A donor in a parabolic well and a parallel magnetic field

The confinement has ω_x = 1, and B = 0.2 lies along z. In effective atomic units and without spin, H = ½(p + A)² + ½x² − 1/r, with A = (0, 0.2x, 0). Enclose E, the lowest level with even parity under (x, y) → (−x, −y) and odd parity under z → −z, in the 3D continuum.

Bounds, including intermediate ones, are rounded outwards (lower ones down, upper ones up). Gaps and percentages come from the printed numbers.

Expanded, H = H₀ − 1/r with H₀ = ½p² + 0.52x² + 0.2x p_y. Its normal modes have Ω⁴ − 1.04Ω² = 0, or Ω = 0 and 1.0198, and motion along z is free. So its spectrum in the sector starts at E₀ ≈ 0.5099.

By the diamagnetic inequality in the half-space z > 0, 0.28(p + A)² − 1/r ≥ −0.125/0.56. The rest of H is at least 0.3345, so E ≥ 0.1112. Giving 0.28p² to the attraction puts its level n = 2 at −0.125/0.56. Then H₀ − 0.28p² has Ω⁴ − 0.4576Ω² = 0, or Ω = 0 and 0.6765, so it's at least 0.3382. Together, E ≥ 0.1149. From above, the trial function r e^(−λr) with nℓ, m = 2p, 0 has ⟨H⟩ = 0.5λ² − 0.5λ + 0.78/λ², and λ = 1.3 gives E ≤ 0.6566.

To prove E ≥ ε, show that H − ε has no negative eigenvalue. For a share t of the kinetic energy, write H − ε = [t(p² + λ²)/2 − 1/r] + W. The bracket is diagonal in the Sturmians, which are Coulomb functions with the common exponent λ and ⟨1/r⟩ = 1. Its entries are tλn − 1, with n = radial nodes + ℓ + 1, so only the first few are negative. If W ≥ 0, then W ≥ WP(PWP)⁻¹PW for any projector P (Aronszajn), and with P on a few Sturmians that leaves a finite matrix. For one function φ, with w = ⟨s, Wφ⟩ on each Sturmian s, the determinant changes sign, so that one negative eigenvalue is lifted, if ⟨φ, Wφ⟩ + Σw²/(tλn − 1) < 0. Sturmians left out of a table have w = 0.

Take t = 0.25, λ = 1.5 and ε = 0.16. Then H₀ − 0.125p² has Ω⁴ − 0.78Ω² = 0, or Ω = 0 and 0.883176, so it's at least 0.44158. That is at least ε + tλ²/2 = 0.44125, so W ≥ 0. For the single Sturmian φ with nℓ, m = 2p, 0,
  Wφ = [2.25/r − 1.285 + 0.52x² + 0.2x p_y]φ.
The table has each operator's element between s and φ at λ = 1. By scaling, w is their sum with the weights −1.285/1.5 ≈ −0.85667, 0.52/1.5³ ≈ 0.15407 and 0.2/1.5 ≈ 0.13333, plus 2.25 for s = φ.
s (nℓ, m) | overlap | x² | x p_y | w | tλn − 1 | w²/(tλn − 1)
2p, 0 | 2 | 3 | 0 | 0.9989 | −0.25 | −3.991
3p, 0 | −1 | −9/2 | 0 | 0.1634 | 0.125 | 0.2136
4p, 0 | 0 | 9√10/10 | 0 | 0.4385 | 0.5 | 0.3846
4f, 2 | 0 | 2√3 | √3/2 | 0.6492 | 0.5 | 0.8429
4f, 0 | 0 | −6√10/5 | 0 | −0.5847 | 0.5 | 0.6837
4f, −2 | 0 | 2√3 | −√3/2 | 0.4182 | 0.5 | 0.3498
5p, 0 | 0 | −3√5/10 | 0 | −0.1034 | 0.875 | 0.01222
5f, 2 | 0 | −√6/2 | 0 | −0.1887 | 0.875 | 0.04069
5f, 0 | 0 | 3√5/5 | 0 | 0.2067 | 0.875 | 0.04883
5f, −2 | 0 | −√6/2 | 0 | −0.1887 | 0.875 | 0.04069
The last column and ⟨φ, Wφ⟩ = 0.9989 add up to −0.38 < 0. That lifts the bracket's only negative entry, so E ≥ 0.16.

Now P takes all Sturmians with n ≤ N. The upper bound is Rayleigh–Ritz's in the same shells, with its own λ, and both are checked in interval arithmetic.
N | functions | λ | t | lower | upper | gap/binding | seconds, given λ
2 | 1 | 1.5 | 0.25 | 0.16 | 0.66 | 2.6 | 0.01
3 | 2 | 1.1 | 0.35 | 0.19 | 0.61 | 2.1 | 0.01
4 | 6 | 1.7 | 0.17 | 0.218 | 0.42 | 1.0 | 0.01
6 | 19 | 2 | 0.113 | 0.252 | 0.353 | 0.52 | 0.02
8 | 44 | 2 | 0.1 | 0.273 | 0.332 | 0.30 | 0.02
11 | 110 | 2 | 0.094 | 0.294 | 0.3211 | 0.14 | 0.04
15 | 280 | 2 | 0.089 | 0.3076 | 0.3152 | 0.039 | 0.2
18 | 489 | 2.5 | 0.058 | 0.3113 | 0.3139 | 0.013 | 0.7
With E₀ ≈ 0.509902, the binding energy obeys 0.1960 ≤ E₀ − E ≤ 0.1987, and relative gaps use its lower end. The earlier lower bounds fall short of the best upper one by 103% (diamagnetic inequality), 102% (shared kinetic energy) and 79% (one-function projection).

Keeping only the lowest angular momenta, at N = 15 and the same λ, with t searched afresh:
max ℓ | its weight in ψ at N = 18 (uncertified) | lower | upper
1 | 0.7348 | 0.14 | 0.60
3 | 0.1848 | 0.222 | 0.407
5 | 0.0550 | 0.261 | 0.352
7 | 0.0173 | 0.282 | 0.331
9 | 0.0056 | 0.295 | 0.3210

The best Ritz function's moments (uncertified), with the first trial's in brackets, are ⟨1/r⟩ ≈ 0.365 (0.650), ⟨x²⟩ ≈ 0.479 (0.888), ⟨y²⟩ ≈ 3.37 (0.888), ⟨z²⟩ ≈ 10.3 (2.66) and ⟨L_z⟩ ≈ 0.0691 (0).

Other levels, bounded the same way:
sector | level | lower | upper | level − E ≥ | ≤
even m, even in z | 1 | −0.24111 | −0.24109 | −0.55501 | −0.55239
odd m, even in z | 1 | 0.3040 | 0.3114 | −0.0099 | 0.0001

Varying a factor on the confining frequencies:
factor | E₀ | binding at least | at most
0.3 | 0.1803 | 0.18435 | 0.18448
0.7 | 0.3640 | 0.1916 | 0.1941
1 | 0.5099 | 0.1960 | 0.1987